A sum of squares for the transverse-field Ising model on an open chain of seven sites

Each site has a spin ½ with Pauli matrices X, Y, Z, and a string is a product of these. Enclose the lowest eigenvalue E₀ of
  (a) H = 4Z₁Z₂ + 2Z₂Z₃ + 2Z₃Z₄ + 2Z₄Z₅ + 2Z₅Z₆ + 4Z₆Z₇ − 3X₁ − 3X₂ − 3X₃ − 3X₄ − 3X₅ − 3X₆ − 3X₇
  (b) H = −2Z₁Z₂ − 2Z₂Z₃ − 2Z₃Z₄ − 2Z₄Z₅ − 2Z₅Z₆ − 2Z₆Z₇ − 2X₁ − 3X₂ − X₃ − 3X₄ − X₅ − 3X₆ − 2X₇

Bounds are rounded outwards (lower ones down, upper ones up). Unless stated otherwise, percentages come from the rounded numbers as printed.

(a) Giving each term its own lowest eigenvalue, E₀ ≥ −37. The aim is to write the energy as a constant plus squares A†A, whose means cannot be negative. H is unchanged by the site permutation (1 7)(2 6)(3 5). Average the ground state over the group that this generates, and write ≃ between operators that then have equal means. Then H ≃ 8Z₁Z₂ + 4Z₂Z₃ + 4Z₃Z₄ − 6X₁ − 6X₂ − 6X₃ − 3X₄. In A†A, two strings with real coefficients leave a cross term only if they commute, and a relative factor i reverses that. Take
  A₁ = 6 − Z₄Z₅ − 9X₆ + 3iZ₅Y₆ + 4iZ₆Y₇ − 3Z₄Z₆
    A₁†A₁ = 152 − 12Z₄Z₅ − 108X₆ − 36Z₄Z₆ + 60Z₅Z₆ − 72Y₆Y₇ ≃ 152 − 12Z₃Z₄ − 108X₂ − 36Z₂Z₄ + 60Z₂Z₃ − 72Y₁Y₂
  A₂ = 3 − 3X₄ + iY₃Z₄ + iY₄Z₅
    A₂†A₂ = 20 − 18X₄ − 6Y₃Y₄ + 6Z₄Z₅ ≃ 20 − 18X₄ − 6Y₃Y₄ + 6Z₃Z₄
  A₃ = 7 + 3Z₄Z₅ + 2Z₅Z₆ − 5X₅ − iY₄Z₅
    A₃†A₃ = 88 + 42Z₄Z₅ + 28Z₅Z₆ − 70X₅ + 12Z₄Z₆ − 6X₄ + 10Y₄Y₅ ≃ 88 + 42Z₃Z₄ + 28Z₂Z₃ − 70X₃ + 12Z₂Z₄ − 6X₄ + 10Y₃Y₄
  A₄ = 9Z₁ + 8Z₂ − 6iY₁ − 3iY₂
    A₄†A₄ = 190 + 144Z₁Z₂ − 108X₁ − 48X₂ + 36Y₁Y₂
Let W = A₁†A₁ + 5A₂†A₂ + 3A₃†A₃ + 2A₄†A₄, and compare it with the energy term by term:
operator | coefficient in W | in 36H
Z₁Z₂ | 2·144 = 288 | 288
Z₂Z₃ | 60 + 3·28 = 144 | 144
Z₃Z₄ | −12 + 5·6 + 3·42 = 144 | 144
X₁ | 2·(−108) = −216 | −216
X₂ | −108 + 2·(−48) = −204 | −216
X₃ | 3·(−70) = −210 | −216
X₄ | 5·(−18) + 3·(−6) = −108 | −108
Z₂Z₄ | −36 + 3·12 = 0 | 0
Y₁Y₂ | −72 + 2·36 = 0 | 0
Y₃Y₄ | 5·(−6) + 3·10 = 0 | 0
1 | 152 + 5·20 + 3·88 + 2·190 = 896 | 0
So 36H ≃ W − 896 − 12X₂ − 6X₃. As ⟨W⟩ ≥ 0 and no string's mean exceeds 1 in size, E₀ ≥ (−896 − 12 − 6)/36 = −457/18 ≥ −25.3889.

For an upper bound, start from the state with X₁ = X₂ = X₃ = X₄ = X₅ = X₆ = X₇ = 1. With c = cos θ and s = sin θ, U = exp(iθG/2) has U†PU = cP + i·sPG if P anticommutes with G. Apply U in turn for
  G = Z₆Y₇, c₁ = 4/5, s₁ = −3/5
  G = Z₁Y₂, c₂ = 4/5, s₂ = −3/5
  G = Z₂Y₃, c₃ = 12/13, s₃ = −5/13
  G = Y₅Z₆, c₄ = 12/13, s₄ = −5/13
Only products of the fixed strings have nonzero means in the starting state, so ⟨Z₁Z₂⟩ = s₂ = −3/5, ⟨Z₂Z₃⟩ = s₃ = −5/13, ⟨Z₃Z₄⟩ = ⟨Z₄Z₅⟩ = 0, ⟨Z₅Z₆⟩ = s₄ = −5/13, ⟨Z₆Z₇⟩ = s₁ = −3/5, ⟨X₁⟩ = c₂ = 4/5, ⟨X₂⟩ = c₂c₃ = 48/65, ⟨X₃⟩ = c₃ = 12/13, ⟨X₄⟩ = 1, ⟨X₅⟩ = c₄ = 12/13, ⟨X₆⟩ = c₁c₄ = 48/65, ⟨X₇⟩ = c₁ = 4/5. This gives ⟨H⟩ = 4·(−3/5) + 2·(−5/13) + 2·(−5/13) + 4·(−3/5) − 3·(4/5) − 3·(48/65) − 3·(12/13) − 3 − 3·(12/13) − 3·(48/65) − 3·(4/5) = −1567/65 ≤ −24.1076.

Hence −25.3889 ≤ E₀ ≤ −24.1076, a gap of 5.3% of the trial energy's depth below the spectrum's mean (at 0). Numerically (uncertified) E₀ ≈ −24.8990, so the upper bound has 62% of the slack. Of the unrounded lower bound's slack in the ground state, in shares rounded to add up, the squares in turn hold 36%, 16%, 22%, 5%, and the leftover terms 21%.

(b) Term by term, E₀ ≥ −27. Average as before. Then H ≃ −4Z₁Z₂ − 4Z₂Z₃ − 4Z₃Z₄ − 4X₁ − 6X₂ − 2X₃ − 3X₄. Take
  A₁ = 3 − Z₃Z₄ − Z₄Z₅ − 2X₄
    A₁² = 15 − 6Z₃Z₄ − 6Z₄Z₅ − 12X₄ + 2Z₃Z₅ ≃ 15 − 12Z₃Z₄ − 12X₄ + 2Z₃Z₅
  A₂ = 5 − 2Z₆Z₇ − 4X₇ − Z₅Z₇
    A₂² = 46 − 20Z₆Z₇ − 40X₇ − 10Z₅Z₇ + 4Z₅Z₆ ≃ 46 − 20Z₁Z₂ − 40X₁ − 10Z₁Z₃ + 4Z₂Z₃
  A₃ = 4 − 2Z₅Z₆ − Z₆Z₇ − 3X₆
    A₃² = 30 − 16Z₅Z₆ − 8Z₆Z₇ − 24X₆ + 4Z₅Z₇ ≃ 30 − 16Z₂Z₃ − 8Z₁Z₂ − 24X₂ + 4Z₁Z₃
  A₄ = 6 − Z₂Z₃ − 3Z₃Z₄ − 5X₃ − Z₃Z₅
    A₄² = 72 − 12Z₂Z₃ − 36Z₃Z₄ − 60X₃ − 12Z₃Z₅ + 6Z₂Z₄ + 2Z₂Z₅ + 6Z₄Z₅ ≃ 72 − 12Z₂Z₃ − 30Z₃Z₄ − 60X₃ − 12Z₃Z₅ + 6Z₂Z₄ + 2Z₂Z₅
Let W = 15A₁² + 6A₂² + 15A₃² + 2A₄²:
operator | in W | in 60H
Z₁Z₂ | 6·(−20) + 15·(−8) = −240 | −240
Z₂Z₃ | 6·4 + 15·(−16) + 2·(−12) = −240 | −240
Z₃Z₄ | 15·(−12) + 2·(−30) = −240 | −240
X₁ | 6·(−40) = −240 | −240
X₂ | 15·(−24) = −360 | −360
X₃ | 2·(−60) = −120 | −120
X₄ | 15·(−12) = −180 | −180
Z₃Z₅ | 15·2 + 2·(−12) = 6 | 0
Z₁Z₃ | 6·(−10) + 15·4 = 0 | 0
Z₂Z₄ | 2·6 = 12 | 0
Z₂Z₅ | 2·2 = 4 | 0
1 | 15·15 + 6·46 + 15·30 + 2·72 = 1095 | 0
So 60H ≃ W − 1095 − 6Z₃Z₅ − 12Z₂Z₄ − 4Z₂Z₅. Thus E₀ ≥ (−1095 − 6 − 12 − 4)/60 = −1117/60 ≥ −18.6167.

For an upper bound, take these blocks side by side (unnormalized, with Z = 1 on ↑):
  5|↑↑⟩ + 2|↑↓⟩ + 3|↓↑⟩ + 2|↓↓⟩ on sites 1 and 2, with ⟨X₁⟩ = 19/21, ⟨X₂⟩ = 16/21, ⟨Z₂⟩ = 13/21, ⟨Z₁Z₂⟩ = 8/21
  5|↑⟩ + |↓⟩ on site 3, with ⟨X₃⟩ = 5/13, ⟨Z₃⟩ = 12/13
  6|↑↑⟩ + |↑↓⟩ + 2|↓↑⟩ + |↓↓⟩ on sites 4 and 5, with ⟨X₄⟩ = 13/21, ⟨Z₄⟩ = ⟨Z₄Z₅⟩ = 16/21, ⟨X₅⟩ = 8/21, ⟨Z₅⟩ = 19/21
  5|↑↑⟩ + 3|↑↓⟩ + 2|↓↑⟩ + 2|↓↓⟩ on sites 6 and 7, with ⟨X₆⟩ = 16/21, ⟨Z₆⟩ = 13/21, ⟨X₇⟩ = 19/21, ⟨Z₆Z₇⟩ = 8/21
A term's mean is the product of its parts' means in the blocks. This gives ⟨H⟩ = −2·(8/21) − 2·(13/21)·(12/13) − 2·(12/13)·(16/21) − 2·(16/21) − 2·(19/21)·(13/21) − 2·(8/21) − 2·(19/21) − 3·(16/21) − 5/13 − 3·(13/21) − 8/21 − 3·(16/21) − 2·(19/21) ≤ −17.5304.

Hence −18.6167 ≤ E₀ ≤ −17.5304, a gap of 6.2% of the trial energy's depth below the spectrum's mean (at 0). Numerically E₀ ≈ −18.0129, so the lower bound has 56% of the slack. The squares hold 12%, 7%, 17%, 29%, and the leftover terms 35%.